A sum of squares for free fermions on a triangular prism

The c are fermion operators, and n = c†c. There are N particles. Enclose the lowest eigenvalue E₀ of
  (a) H = (c†₁c₂ + c†₁c₃ − 2c†₁c₄ + c†₂c₃ − 2c†₂c₅ − 2c†₃c₆ + c†₄c₅ + c†₄c₆ + c†₅c₆ + h.c.); N = 4
  (b) H = (c†₁c₂ + c†₁c₃ + c†₁c₄ + c†₂c₃ + c†₂c₅ + c†₃c₆ + c†₄c₅ + c†₄c₆ + c†₅c₆ + h.c.); N = 4
  (c) H = −(c†₁c₂ + c†₁c₃ + 3c†₁c₄ + c†₂c₃ + 3c†₂c₅ + 3c†₃c₆ + c†₄c₅ + c†₄c₆ + c†₅c₆ + h.c.); N = 2

(a) The aim is to write the energy as a constant plus squares A†A, whose means cannot be negative. H is unchanged by complex conjugation and the site permutations (1 5 3 4 2 6) and (1 2)(4 5). Average the ground state over the group that these generate, and write ≃ between operators that then have equal means. Then H ≃ 12c†₁c₂ − 12c†₁c₄. Take
  A₁ = c₁ + c₂ + c₃ − c₄ − c₅ − c₆
    A₁†A₁ = n₁ + n₂ + n₃ + n₄ + n₅ + n₆ + (c†₁c₂ + c†₁c₃ − c†₁c₄ − c†₁c₅ − c†₁c₆ + c†₂c₃ − c†₂c₄ − c†₂c₅ − c†₂c₆ − c†₃c₄ − c†₃c₅ − c†₃c₆ + c†₄c₅ + c†₄c₆ + c†₅c₆ + h.c.) ≃ 6n₁ + 12c†₁c₂ − 6c†₁c₄ − 12c†₁c₅
  A₂ = 2c†₁ − 5c†₃ + 2c†₄ − 5c†₆
    A₂†A₂ = 58 − 4n₁ − 25n₃ − 4n₄ − 25n₆ + (10c†₁c₃ − 4c†₁c₄ + 10c†₁c₆ + 10c†₃c₄ − 25c†₃c₆ + 10c†₄c₆ + h.c.) ≃ 58 − 58n₁ + 40c†₁c₂ − 58c†₁c₄ + 40c†₁c₅
  (Σn − 4) ≃ −4 + 6n₁, whose mean is 0
Let W = 10A₁†A₁ + 3A₂†A₂ + 19(Σn − 4), and compare it with the energy term by term:
operator | coefficient in W | in 20H
c†₁c₂ | 10·12 + 3·40 = 240 | 240
c†₁c₄ | 10·(−6) + 3·(−58) = −234 | −240
n₁ | 10·6 + 3·(−58) + 19·6 = 0 | 0
c†₁c₅ | 10·(−12) + 3·40 = 0 | 0
1 | 3·58 + 19·(−4) = 98 | 0
So 20H ≃ W − 98 − 6c†₁c₄. As ⟨W⟩ ≥ 0 and products of n's have means in [0, 1] and the other terms in [−½, ½], E₀ ≥ (−98 − 3)/20 = −5.05.

For an upper bound, take the product (unnormalized; a ket lists its sites' occupations, and its own creation operators stand in the order of those sites):
  |1110⟩ − |1101⟩ − |1011⟩ + |0111⟩ on sites 1, 2, 4 and 5, with ⟨c†₁c₂⟩ = ⟨c†₄c₅⟩ = −1/4, ⟨c†₁c₄⟩ = ⟨c†₂c₅⟩ = 1/4
  |10⟩ + |01⟩ on sites 3 and 6, with ⟨c†₃c₆⟩ = 1/2
The blocks are created one after another. Between two of them, hopping has mean 0, and densities are independent. This gives 4·(−1/4) − 8·(1/4) − 4·(1/2) = −5 from the hopping. So ⟨H⟩ = −5.

Hence −5.05 ≤ E₀ ≤ −5, a gap of 1.0% of the energy that the trial state gains by hopping (5). Numerically (uncertified) E₀ ≈ −5.0000, so the lower bound has all of the slack. Of the unrounded lower bound's slack in the ground state, in shares rounded to add up, the squares in turn hold 0%, 0%, and the leftover terms 100%.

(b) Average as before. Then H ≃ 12c†₁c₂ + 6c†₁c₄. Take
  A₁ = 5c₁ + 5c₂ + 5c₃ + c₄ + 2c₅ + c₆
    A₁†A₁ = 25n₁ + 25n₂ + 25n₃ + n₄ + 4n₅ + n₆ + (25c†₁c₂ + 25c†₁c₃ + 5c†₁c₄ + 10c†₁c₅ + 5c†₁c₆ + 25c†₂c₃ + 5c†₂c₄ + 10c†₂c₅ + 5c†₂c₆ + 5c†₃c₄ + 10c†₃c₅ + 5c†₃c₆ + 2c†₄c₅ + c†₄c₆ + 2c†₅c₆ + h.c.) ≃ 81n₁ + 160c†₁c₂ + 40c†₁c₄ + 80c†₁c₅
  A₂ = c†₁ − c†₂ − c†₄ + c†₅
    A₂†A₂ = 4 − n₁ − n₂ − n₄ − n₅ + (c†₁c₂ + c†₁c₄ − c†₁c₅ − c†₂c₄ + c†₂c₅ + c†₄c₅ + h.c.) ≃ 4 − 4n₁ + 4c†₁c₂ + 4c†₁c₄ − 4c†₁c₅
Let W = A₁†A₁ + 20A₂†A₂:
operator | in W | in 20H
c†₁c₂ | 160 + 20·4 = 240 | 240
c†₁c₄ | 40 + 20·4 = 120 | 120
n₁ | 81 + 20·(−4) = 1 | 0
c†₁c₅ | 80 + 20·(−4) = 0 | 0
1 | 20·4 = 80 | 0
So 20H ≃ W − 80 − n₁. Thus E₀ ≥ (−80 − 1)/20 = −4.05.

For an upper bound, take the product:
  |110⟩ − |101⟩ + |011⟩ on sites 1, 2 and 3, with ⟨c†₁c₂⟩ = ⟨c†₁c₃⟩ = ⟨c†₂c₃⟩ = −1/3
  |110⟩ − |101⟩ + |011⟩ on sites 4, 5 and 6, with ⟨c†₄c₅⟩ = ⟨c†₄c₆⟩ = ⟨c†₅c₆⟩ = −1/3
This gives 12·(−1/3) = −4 from the hopping. So ⟨H⟩ = −4.

Hence −4.05 ≤ E₀ ≤ −4, a gap of 1.3% of the energy that the trial state gains by hopping (4). Numerically E₀ ≈ −4.0000, so the lower bound has all of the slack. The squares hold 67%, 0%, and the leftover terms 33%.

(c) Average as before. Then H ≃ −12c†₁c₂ − 18c†₁c₄. Take
  A₁ = 12c₂ − 3c₃ − 12c₅ + 2c₆
    A₁†A₁ = 144n₂ + 9n₃ + 144n₅ + 4n₆ − (36c†₂c₃ + 144c†₂c₅ − 24c†₂c₆ − 36c†₃c₅ + 6c†₃c₆ + 24c†₅c₆ + h.c.) ≃ 301n₁ − 120c†₁c₂ − 300c†₁c₄ + 120c†₁c₅
  A₂ = 4c†₁ + 3c†₂ + 3c†₃ + 3c†₄ + 3c†₅ + 3c†₆
    A₂†A₂ = 61 − 16n₁ − 9n₂ − 9n₃ − 9n₄ − 9n₅ − 9n₆ − (12c†₁c₂ + 12c†₁c₃ + 12c†₁c₄ + 12c†₁c₅ + 12c†₁c₆ + 9c†₂c₃ + 9c†₂c₄ + 9c†₂c₅ + 9c†₂c₆ + 9c†₃c₄ + 9c†₃c₅ + 9c†₃c₆ + 9c†₄c₅ + 9c†₄c₆ + 9c†₅c₆ + h.c.) ≃ 61 − 61n₁ − 120c†₁c₂ − 60c†₁c₄ − 120c†₁c₅
  (Σn − 2) ≃ −2 + 6n₁, whose mean is 0
Let W = A₁†A₁ + A₂†A₂ − 40(Σn − 2):
operator | in W | in 20H
c†₁c₂ | −120 − 120 = −240 | −240
c†₁c₄ | −300 − 60 = −360 | −360
n₁ | 301 − 61 − 40·6 = 0 | 0
c†₁c₅ | 120 − 120 = 0 | 0
1 | 61 − 40·(−2) = 141 | 0
So 20H ≃ W − 141. As ⟨W⟩ ≥ 0, E₀ ≥ −7.05.

For an upper bound, take the product:
  |1000⟩ + |0100⟩ + |0010⟩ + |0001⟩ on sites 1, 2, 4 and 5, with ⟨c†₁c₂⟩ = ⟨c†₁c₄⟩ = ⟨c†₂c₅⟩ = ⟨c†₄c₅⟩ = 1/4
  |10⟩ + |01⟩ on sites 3 and 6, with ⟨c†₃c₆⟩ = 1/2
This gives −16·(1/4) − 6·(1/2) = −7 from the hopping. So ⟨H⟩ = −7.

Hence −7.05 ≤ E₀ ≤ −7, a gap of 0.71% of the energy that the trial state gains by hopping (7). Numerically E₀ ≈ −7.0000, so the lower bound has all of the slack. The squares hold 33%, 67%.